A rank-one comparison for the transverse-field Ising model on a graph of six sites and six bonds

Each site has a spin ½ with Pauli matrices X, Y, Z, and a string is a product of these. Enclose the lowest eigenvalue E₀ of
  (a) H = −2Z₁Z₂ − 2Z₂Z₃ − 2Z₂Z₄ − 2Z₂Z₅ − 2Z₂Z₆ − 2Z₅Z₆ − 3X₁ − 3X₂ − 3X₃ − 3X₄ − 3X₅ − 3X₆
  (b) H = 2Z₁Z₂ + 2Z₂Z₃ + Z₂Z₄ + Z₂Z₅ + Z₂Z₆ + Z₅Z₆ − 3X₁ − 4X₂ − 4X₃ − 3X₄ − 3X₅ − 3X₆
  (c) H = −2Z₁Z₂ − 2Z₂Z₃ − 2Z₂Z₄ − Z₂Z₅ − 2Z₂Z₆ − 2Z₅Z₆ − 4X₁ − 4X₂ − 5X₃ − 5X₄ − 5X₅ − 5X₆

Bounds, including intermediate ones, are rounded outwards (lower ones down, upper ones up). Percentages come from the rounded numbers as printed.

(a) Write H = T + V, with T the field. Flipping all spins changes neither. In the Z basis and in binary order from all up, with the first spin kept up, V = −12, −4, −4, −4, −8, 0, 0, 0, −8, 0, 0, 0, −4, 4, 4, 4, 8, 8, 8, 0, 4, 4, 4, −4, 4, 4, 4, −4, 0, 0, 0, −8. Adding the two minima gives E₀ ≥ −18 − 12 = −30.

By Perron–Frobenius the ground state is even under that flip, and an even excitation of T's ground state φ reverses at least two X's. In the even sector, T's lowest level is −18 and its next is Δ = 2(3 + 3) = 12 higher, so there T ≥ −6 − 12|φ⟩⟨φ|. With D = V + 14.72, this gives H + 20.72 ≥ D − Δ|φ⟩⟨φ|. As D is positive, the right side is nonnegative just when ⟨φ|D⁻¹|φ⟩ ≤ 1/Δ, and φ weights all configurations equally. Counting equal values of V together, 32⟨φ|D⁻¹|φ⟩ is
  1/2.72 + 3/6.72 + 6/10.72 + 10/14.72 + 9/18.72 + 3/22.72 ≤ 2.6660 ≤ 32/12,
which proves E₀ ≥ −20.72.

For an upper bound, take these blocks side by side (unnormalized, with Z = 1 on ↑):
  |↑↑⟩ + 3|↑↓⟩ + |↓↑⟩ + 5|↓↓⟩ on sites 1 and 2, with ⟨X₁⟩ = 8/9, ⟨X₂⟩ = ⟨Z₁Z₂⟩ = 4/9, ⟨Z₂⟩ = −8/9
  |↑⟩ + 2|↓⟩ on site 3, with ⟨X₃⟩ = 4/5, ⟨Z₃⟩ = −3/5
  |↑⟩ + 2|↓⟩ on site 4, with ⟨X₄⟩ = 4/5, ⟨Z₄⟩ = −3/5
  |↑↑⟩ + 2|↑↓⟩ + 2|↓↑⟩ + 5|↓↓⟩ on sites 5 and 6, with ⟨X₅⟩ = ⟨X₆⟩ = 12/17, ⟨Z₅⟩ = ⟨Z₆⟩ = −12/17, ⟨Z₅Z₆⟩ = 9/17
A term's mean is the product of its parts' means in the blocks. This gives ⟨H⟩ = −2·(4/9) − 2·(−8/9)·(−3/5) − 2·(−8/9)·(−3/5) − 2·(−8/9)·(−12/17) − 2·(−8/9)·(−12/17) − 2·(9/17) − 3·(8/9) − 3·(4/9) − 3·(4/5) − 3·(4/5) − 3·(12/17) − 3·(12/17) ≤ −19.6261.

Hence −20.72 ≤ E₀ ≤ −19.6261, a gap of 67% of the trial energy's depth below the lowest level of the field alone (at −18). Numerically (uncertified) E₀ ≈ −20.4798, so the upper bound has 78% of the slack.

(b) Now V = 8, 4, 4, 4, 6, 2, 2, 2, 4, 0, 0, 0, 2, −2, −2, −2, −6, −6, −6, −2, −4, −4, −4, 0, −2, −2, −2, 2, 0, 0, 0, 4. Adding the two minima gives E₀ ≥ −20 − 6 = −26.

In the even sector, T's lowest level is −20 and its next is Δ = 2(3 + 3) = 12 higher, so there T ≥ −8 − 12|φ⟩⟨φ|. With D = V + 13, this gives H + 21 ≥ D − Δ|φ⟩⟨φ|. Then 32⟨φ|D⁻¹|φ⟩ is
  3/7 + 3/9 + 7/11 + 7/13 + 5/15 + 5/17 + 1/19 + 1/21 ≤ 2.6645 ≤ 32/12,
which proves E₀ ≥ −21.

For an upper bound, take these blocks side by side:
  3|↑↑↑⟩ + 4|↑↑↓⟩ + 5|↑↓↑⟩ + 4|↑↓↓⟩ + 4|↓↑↑⟩ + 5|↓↑↓⟩ + 4|↓↓↑⟩ + 3|↓↓↓⟩ on sites 1, 2 and 3, with ⟨X₁⟩ = ⟨X₃⟩ = 32/33, ⟨X₂⟩ = 31/33, ⟨Z₂⟩ = 0, ⟨Z₁Z₂⟩ = ⟨Z₂Z₃⟩ = −8/33
  |↑⟩ + |↓⟩ on site 4, with ⟨X₄⟩ = 1, ⟨Z₄⟩ = 0
  4|↑↑⟩ + 5|↑↓⟩ + 5|↓↑⟩ + 4|↓↓⟩ on sites 5 and 6, with ⟨X₅⟩ = ⟨X₆⟩ = 40/41, ⟨Z₅⟩ = ⟨Z₆⟩ = 0, ⟨Z₅Z₆⟩ = −9/41
This gives ⟨H⟩ = 2·(−8/33) + 2·(−8/33) − 9/41 − 3·(32/33) − 4·(31/33) − 4·(32/33) − 3 − 3·(40/41) − 3·(40/41) ≤ −20.5883.

Hence −21 ≤ E₀ ≤ −20.5883, a gap of 70% of the trial energy's depth below the lowest level of the field alone (at −20). Numerically E₀ ≈ −20.8181, so the upper bound has 56% of the slack.

(c) Now V = −11, −3, −5, −5, −7, 1, −1, −1, −7, 1, −1, −1, −3, 5, 3, 3, 7, 7, 9, 1, 3, 3, 5, −3, 3, 3, 5, −3, −1, −1, 1, −7. Adding the two minima gives E₀ ≥ −28 − 11 = −39.

In the even sector, T's lowest level is −28 and its next is Δ = 2(4 + 4) = 16 higher, so there T ≥ −12 − 16|φ⟩⟨φ|. With D = V + 17.51, this gives H + 29.51 ≥ D − Δ|φ⟩⟨φ|. Then 32⟨φ|D⁻¹|φ⟩ is
  1/6.51 + 3/10.51 + 2/12.51 + 4/14.51 + 6/16.51 + 4/18.51 + 6/20.51 + 3/22.51 + 2/24.51 + 1/26.51 ≤ 1.9993 ≤ 32/16,
which proves E₀ ≥ −29.51.

For an upper bound, start from the state with X₁ = X₂ = X₃ = X₄ = X₅ = X₆ = 1. With c = cos θ and s = sin θ, U = exp(iθG/2) has U†PU = cP + i·sPG if P anticommutes with G. Apply U in turn for
  G = Y₁Z₂, c₁ = 24/25, s₁ = 7/25
  G = Z₂Y₃, c₂ = 24/25, s₂ = 7/25
  G = Z₂Y₆, c₃ = 24/25, s₃ = 7/25
  G = Y₅Z₆, c₄ = 24/25, s₄ = 7/25
Only products of the fixed strings have nonzero means in the starting state, so ⟨Z₁Z₂⟩ = s₁ = 7/25, ⟨Z₂Z₃⟩ = s₂ = 7/25, ⟨Z₂Z₄⟩ = 0, ⟨Z₂Z₅⟩ = s₃s₄ = 49/625, ⟨Z₂Z₆⟩ = s₃ = 7/25, ⟨Z₅Z₆⟩ = s₄ = 7/25, ⟨X₁⟩ = c₁ = 24/25, ⟨X₂⟩ = c₁c₂c₃ = 13824/15625, ⟨X₃⟩ = c₂ = 24/25, ⟨X₄⟩ = 1, ⟨X₅⟩ = c₄ = 24/25, ⟨X₆⟩ = c₃c₄ = 576/625. This gives ⟨H⟩ = −2·(7/25) − 2·(7/25) − 49/625 − 2·(7/25) − 2·(7/25) − 4·(24/25) − 4·(13824/15625) − 5·(24/25) − 5 − 5·(24/25) − 5·(576/625) ≤ −28.9053.

Hence −29.51 ≤ E₀ ≤ −28.9053, a gap of 67% of the trial energy's depth below the lowest level of the field alone (at −28). Numerically E₀ ≈ −29.2710, so the upper bound has 60% of the slack.